Borromean windows of ABCD and its parts, in hollow wells

Particles move in the three-dimensional continuum at zero total momentum, with H = Σkᵢpᵢ² + gΣxᵢⱼ v(rᵢⱼ), p = −i∇ and v(r) = −r exp(−r). Here k = ħ²/2m is 1 for A, 1/5 for B, 1/10 for C and 1 for D, and x is 1 for AB, 0.92 for AC, 1.4 for AD, 0.12 for BC, 0.5 for BD and 0 for CD. For ABC, ABD, ACD, BCD and ABCD, numbered as written, bound the critical g above which H has negative spectrum. Which can be bound while none of their parts is?

Bounds are rounded outwards (lower ones down, upper ones up), which can only narrow a proved window. The table's ratios come from the printed bounds, and are also rounded outwards.

Counting nodes at zero energy shows that p² + gv first binds at g₀ ∈ [0.67668, 0.67669]. So a pair binds at g₀(kᵢ + kⱼ)/x, which is in [0.8120, 0.8121] for AB, [0.8090, 0.8091] for AC, [0.9666, 0.9667] for AD, [1.6917, 1.6918] for BC and [1.6240, 1.6241] for BD.
If the kinetic energy T is at least Σaᵢⱼpᵢⱼ², with each pᵢⱼ conjugate to rᵢⱼ, then H ≥ 0 for g ≤ g₀ min(a/x). The naive shares (kᵢ + kⱼ)/(number of bodies − 1) drop each pair's overall motion, and Hall and Post's (kᵢ + kⱼ)(mᵢ + mⱼ)/Σm do not. Better still, take a simplex with squared edges Dᵢⱼ, put (Dⱼₗ − Dᵢₗ)/2Dᵢⱼ of each spectator's pₗ into pᵢⱼ, match T whenever pᵢ = −pⱼ and the rest vanish, and tune D until a is nearly proportional to x. Shares and their equations are exact rationals, used unrounded, and decimals of a/x are rounded down. In the other direction, a trial state has negative energy above g = ⟨T⟩/⟨−Σxv⟩.

ABC. For AB, AC and BC, the naive a/x = (3/5, 0.5978, 5/4) gives 0.4045, and Hall and Post's (9/20, 0.8220, 75/32) gives only 0.3045. Edges D₁₂ = 41, D₁₃ = 38 and D₂₃ = 28 give p₁₂ = (p₁ − p₂)/2 − (5/41)p₃, p₁₃ = (p₁ − p₃)/2 − (13/76)p₂ and p₂₃ = (p₂ − p₃)/2 − (3/56)p₁. Matching needs
a₁₂ + 0.4503 a₁₃ + 0.3064 a₂₃ ≈ 1.2
0.3868 a₁₂ + a₁₃ + 0.1993 a₂₃ ≈ 1.1
0.1429 a₁₂ + 0.1082 a₁₃ + a₂₃ ≈ 0.3
so T ≈ 0.8272 p₁₂² + 0.7602 p₁₃² + 0.09952 p₂₃². Now a/x ≥ (0.8271, 0.8262, 0.8293), and nothing binds up to 0.5590. A Gaussian with ⟨r²⟩ ≈ (34.5, 32.2, 24.1) has ⟨T⟩ ≤ 0.1164 and ⟨Σxv⟩ ≤ −0.1409, so its energy is negative from g = 0.8262.

ABD. For AB, AD and BD, the naive a/x = (3/5, 5/7, 6/5) gives 0.4060, and Hall and Post's (36/35, 20/49, 72/35) gives only 0.2761. Edges D₁₂ = 37, D₁₃ = 62 and D₂₃ = 54 give p₁₂ = (p₁ − p₂)/2 − (4/37)p₃, p₁₃ = (p₁ − p₃)/2 + (17/124)p₂ and p₂₃ = (p₂ − p₃)/2 + (25/108)p₁. Matching needs
a₁₂ + 0.1317 a₁₃ + 0.0721 a₂₃ ≈ 1.2
0.3698 a₁₂ + a₁₃ + 0.5351 a₂₃ ≈ 2
0.1536 a₁₂ + 0.4059 a₁₃ + a₂₃ ≈ 1.2
so T ≈ 0.9837 p₁₂² + 1.373 p₁₃² + 0.4915 p₂₃². Now a/x ≥ (0.9837, 0.9808, 0.9830), and nothing binds up to 0.6636. A Gaussian with ⟨r²⟩ ≈ (26.6, 39.3, 35.0) has ⟨T⟩ ≤ 0.1938 and ⟨Σxv⟩ ≤ −0.1965, so its energy is negative from g = 0.9863.

ACD. For AC and AD, the naive a/x = (0.5978, 5/7) gives 0.4045, and Hall and Post's (1.096, 5/21) gives only 0.1611. Edges D₁₂ = 27, D₁₃ = 82 and D₂₃ = 74 give p₁₂ = (p₁ − p₂)/2 − (4/27)p₃, p₁₃ = (p₁ − p₃)/2 + (47/164)p₂ and p₂₃ = (p₂ − p₃)/2 + (55/148)p₁. Matching needs
a₁₂ + 0.0455 a₁₃ + 0.0165 a₂₃ ≈ 1.1
0.4201 a₁₂ + a₁₃ + 0.7597 a₂₃ ≈ 2
0.1238 a₁₂ + 0.6187 a₁₃ + a₂₃ ≈ 1.1
so T ≈ 1.029 p₁₂² + 1.564 p₁₃² + 0.004890 p₂₃². Now a/x ≥ (1.118, 1.117), and nothing binds up to 0.7558. A Gaussian with ⟨r²⟩ ≈ (24.9, 46.3, 44.9) has ⟨T⟩ ≤ 0.1709 and ⟨Σxv⟩ ≤ −0.1495, so its energy is negative from g = 1.1432.

BCD. For BC and BD, the naive a/x = (5/4, 6/5) gives 0.8120, and Hall and Post's (75/32, 9/10) gives only 0.6090. Edges D₁₂ = 20, D₁₃ = 39 and D₂₃ = 50 give p₁₂ = (p₁ − p₂)/2 + (11/40)p₃, p₁₃ = (p₁ − p₃)/2 + (5/13)p₂ and p₂₃ = (p₂ − p₃)/2 + (19/100)p₁. Matching needs
a₁₂ + 0.0133 a₁₃ + 0.0961 a₂₃ ≈ 0.3
0.0506 a₁₂ + a₁₃ + 0.4761 a₂₃ ≈ 1.2
0.6006 a₁₂ + 0.7825 a₁₃ + a₂₃ ≈ 1.1
so T ≈ 0.2840 p₁₂² + 1.184 p₁₃² + 0.002599 p₂₃². Now a/x ≥ (2.366, 2.368), and nothing binds up to 1.6010. A Gaussian with ⟨r²⟩ ≈ (30.2, 33.1, 54.5) has ⟨T⟩ ≤ 0.1020 and ⟨Σxv⟩ ≤ −0.04306, so its energy is negative from g = 2.3688.

ABCD. For AB, AC, AD, BC and BD, the naive a/x = (2/5, 0.3985, 10/21, 5/6, 4/5) gives 0.2696, and Hall and Post's (0.4235, 0.7736, 0.1680, 75/34, 0.8470) gives only 0.1136. Edges D₁₂ = 131, D₁₃ = 122, D₁₄ = 367, D₂₃ = 91, D₂₄ = 334 and D₃₄ = 333 give p₁₂ = (p₁ − p₂)/2 − (31/262)p₃ − (33/262)p₄, p₁₃ = (p₁ − p₃)/2 − (10/61)p₂ − (17/122)p₄, p₁₄ = (p₁ − p₄)/2 + (203/734)p₂ + (211/734)p₃, p₂₃ = (p₂ − p₃)/2 − (9/182)p₁ − (1/182)p₄, p₂₄ = (p₂ − p₄)/2 + (59/167)p₁ + (121/334)p₃ and p₃₄ = (p₃ − p₄)/2 + (245/666)p₁ + (27/74)p₂. Matching needs
a₁₂ + 0.4408 a₁₃ + 0.0499 a₁₄ + 0.3019 a₂₃ + 0.0215 a₂₄ + (9.0×10⁻⁶) a₃₄ ≈ 1.2
0.3823 a₁₂ + a₁₃ + 0.0452 a₁₄ + 0.2030 a₂₃ + (8.1×10⁻⁵) a₂₄ + 0.0175 a₃₄ ≈ 1.1
0.3918 a₁₂ + 0.4088 a₁₃ + a₁₄ + 0.0019 a₂₃ + 0.7281 a₂₄ + 0.7532 a₃₄ ≈ 2
0.1457 a₁₂ + 0.1129 a₁₃ + 0.00012 a₁₄ + a₂₃ + 0.0190 a₂₄ + 0.0183 a₃₄ ≈ 0.3
0.1399 a₁₂ + 0.00060 a₁₃ + 0.6031 a₁₄ + 0.2555 a₂₃ + a₂₄ + 0.7480 a₃₄ ≈ 1.2
(5.8×10⁻⁵) a₁₂ + 0.1301 a₁₃ + 0.6201 a₁₄ + 0.2445 a₂₃ + 0.7435 a₂₄ + a₃₄ ≈ 1.1
so T ≈ 0.7856 p₁₂² + 0.7305 p₁₃² + 1.101 p₁₄² + 0.09530 p₂₃² + 0.4005 p₂₄² + 0.001190 p₃₄². Now a/x ≥ (0.7856, 0.7940, 0.7863, 0.7941, 0.8010), and nothing binds up to 0.5315. A Gaussian with ⟨r²⟩ ≈ (27.5, 26.7, 55.0, 20.3, 49.8, 51.5) has ⟨T⟩ ≤ 0.2008 and ⟨Σxv⟩ ≤ −0.2492, so its energy is negative from g = 0.8058.

Sums of correlated Gaussians (their number and time in brackets) give upper bounds. A cluster also has negative spectrum once any part of it does, which gives the better upper bound 0.8091 for ACD (from AC) and 1.6241 for BCD (from BD). The last column is the critical g relative to the g at which one of the cluster's pairs first binds, so it is at most 1.
cluster | critical g ≥ | ≤, small basis | ≤, large basis | ratio
ABC | 0.5590 | 0.6729 (8, 0.1 s) | 0.6667 (32, 0.7 s) | [0.690, 0.825]
ABD | 0.6636 | 0.7959 (8, 0.1 s) | 0.7842 (32, 0.6 s) | [0.817, 0.966]
ACD | 0.7558 | 0.8290 (8, 0.09 s) | 0.8107 (32, 0.8 s) | [0.934, 1.000]
BCD | 1.6010 | 1.6336 (8, 0.1 s) | 1.6250 (32, 0.9 s) | [0.985, 1.000]
ABCD | 0.5315 | 0.6727 (10, 0.2 s) | 0.6607 (48, 2.5 s) | [0.656, 0.817]
ABC is bound with no bound part for 0.6667 < g ≤ 0.8090. ABD is bound with no bound part for 0.7842 < g ≤ 0.8120. For ACD no window below the pair's 0.8090 is proved. For BCD no window below the pair's 1.6240 is proved. ABCD has negative spectrum before any pair does, but ABC is only excluded up to 0.5590, so which of them binds first is undecided.